The order of the levels of the Hellmann pseudopotential

In the continuum in three dimensions, H = −½∇² + V(r) in atomic units, with V(r) = −1/r + 5e^(−0.1r)/r. A level's label starts with its number of radial nodes plus ℓ + 1. In what order do the lowest levels come, and how short a proof does each step have?

Bounds are rounded outwards (lower ones down, upper ones up), and each staircase's heights away from the curve that it bounds, sometimes with an extra margin. Gaps between levels come from the printed numbers.

At a fixed energy ε, w = √r times the radial function obeys w″ = Qw in the variable ln r, with Q = (ℓ + ½)² + 2r²(V − ε). By Sturm's theorem its zeros count the sector's levels below ε, and raising Q can only remove zeros. So a staircase above Q can prove that one level is below ε, and a staircase below Q that the next is above. The table lists consecutive levels from a validated integration, with the running number of states, not counting spin. It then gives the gap to the next level, between the middles of their intervals and relative to the lower one's binding energy, a separating ε, and the fewest steps found for the two staircases, with at most 60 each and round radii.

level | E between | states | gap | ε | steps
1s | −0.020832 and −0.020831 | 1 | 4.3% | −0.0204 | 24 + 17
2p | −0.019937 and −0.019936 | 4 | 8.2% | −0.0191 | 13 + 8
3d | −0.01830 and −0.01829 | 9 | 12% | −0.0172 | 10 + 5
4f | −0.01617 and −0.01616 | 16 | 8.3% | −0.0155 | 13 + 19
2s | −0.014822 and −0.014821 | 17 | 4.1% | −0.0145 | 45 + 47
3p | −0.014217 and −0.014216 | 20 | 2.8% | −0.01394 | 50 + 44
5g | −0.013818 and −0.013817 | 29 | 5.1% | −0.0135 | 21 + 30
4d | −0.013116 and −0.013115 | 34 | 11% | −0.0124 | 17 + 12
5f | −0.01170 and −0.01169 | 41 | – | – | –

Two of these pairs of staircases are written out below. On a step of height ±k², let a be k times its length in ln r. Then y = w′/w becomes k(y + k tanh a)/(k + y tanh a) for +k², and k(y − k tan a)/(k + y tan a) for −k². A finite first step starts w at y = k, and the last step adds a zero if it's entered with y < −k. A wall is an infinitely high step, which starts w at zero or ends the count. Each row gives the radius where a step ends, its height (proved in interval arithmetic), a, the new y and the zeros so far. The proof itself uses unrounded a and y.

For 2p < −0.0191, Q = 2.25 − 2r + 0.0382r² + 10r e^(−0.1r), and a staircase above Q must give at least one zero:
r | height | a | y | zeros
17 | 24.9 | – | 4.990 | 0
20.5 | 10.4 | 0.6037 | 3.668 | 0
23.5 | 3.7 | 0.2627 | 2.794 | 0
26 | −1.2 | 0.1107 | 2.082 | 0
28.5 | −4.6 | 0.1969 | 1.385 | 0
32 | −7.2 | 0.3108 | 0.4490 | 0
40 | −9.3 | 0.6805 | −1.804 | 0
44 | −6.3 | 0.2392 | −2.930 | 0
48 | −1.7 | 0.1134 | −4.139 | 0
53 | 6.3 | 0.2487 | −5.897 | 0
60 | 21.3 | 0.5725 | −10.35 | 0
80 | 87.1 | 2.685 | 11.18 | 1
∞ | wall | – | – | 1

For 3d > −0.0191, Q = 6.25 − 2r + 0.0382r² + 10r e^(−0.1r), and a staircase below Q must give no zeros:
r | height | a | y | zeros
21.5 | 5.95 | – | 2.439 | 0
25.5 | −0.01 | 0.01706 | 1.721 | 0
29 | −3.67 | 0.2464 | 1.011 | 0
44 | −6.42 | 1.056 | −2.035 | 0
50 | −2.4 | 0.1980 | −3.186 | 0
58 | 5.11 | 0.3355 | −4.511 | 0
100 | 20.51 | 2.467 | −2.597 | 0
∞ | 188.29 | – | k ≈ 13.72 | 0

For 4f < −0.0155, Q = 12.25 − 2r + 0.031r² + 10r e^(−0.1r), and a staircase above Q must give at least one zero:
r | height | a | y | zeros
20 | 34.6 | – | 5.882 | 0
24 | 11.8 | 0.6263 | 3.993 | 0
27 | 3.9 | 0.2326 | 3.040 | 0
30 | −1 | 0.1054 | 2.220 | 0
33 | −4.9 | 0.2110 | 1.437 | 0
36 | −7.8 | 0.2430 | 0.6607 | 0
45 | −9.7 | 0.6950 | −1.645 | 0
49 | −7.6 | 0.2348 | −2.688 | 0
54 | −2.9 | 0.1655 | −4.036 | 0
59 | 3.8 | 0.1726 | −5.732 | 0
67 | 18.3 | 0.5440 | −10.76 | 0
90 | 83.5 | 2.697 | 10.22 | 1
∞ | wall | – | – | 1

For 2s > −0.0155, Q = 0.25 − 2r + 0.031r² + 10r e^(−0.1r), and a staircase below Q must give at most one zero:
r | height | a | y | zeros
1.4 | 0.2 | – | 0.4472 | 0
15.5 | 9.5 | 7.411 | 3.082 | 0
18 | 4 | 0.2991 | 2.530 | 0
20 | −0.3 | 0.05771 | 1.972 | 0
21.5 | −3.4 | 0.1334 | 1.509 | 0
23 | −6.3 | 0.1693 | 0.9790 | 0
24.5 | −9.1 | 0.1906 | 0.3736 | 0
26.5 | −12.3 | 0.2752 | −0.5987 | 0
28.5 | −15.1 | 0.2827 | −1.809 | 0
31 | −18 | 0.3567 | −4.030 | 0
48 | −22.9 | 2.092 | 1.744 | 1
52 | −20.4 | 0.3615 | 0.03127 | 1
56 | −17.1 | 0.3065 | −1.274 | 1
59 | −12.5 | 0.1845 | −2.073 | 1
63 | −8.3 | 0.1890 | −3.043 | 1
67 | −1.6 | 0.07787 | −3.868 | 1
72 | 6.2 | 0.1792 | −4.730 | 1
80 | 17.4 | 0.4395 | −5.656 | 1
∞ | 38.9 | – | k ≈ 6.237 | 1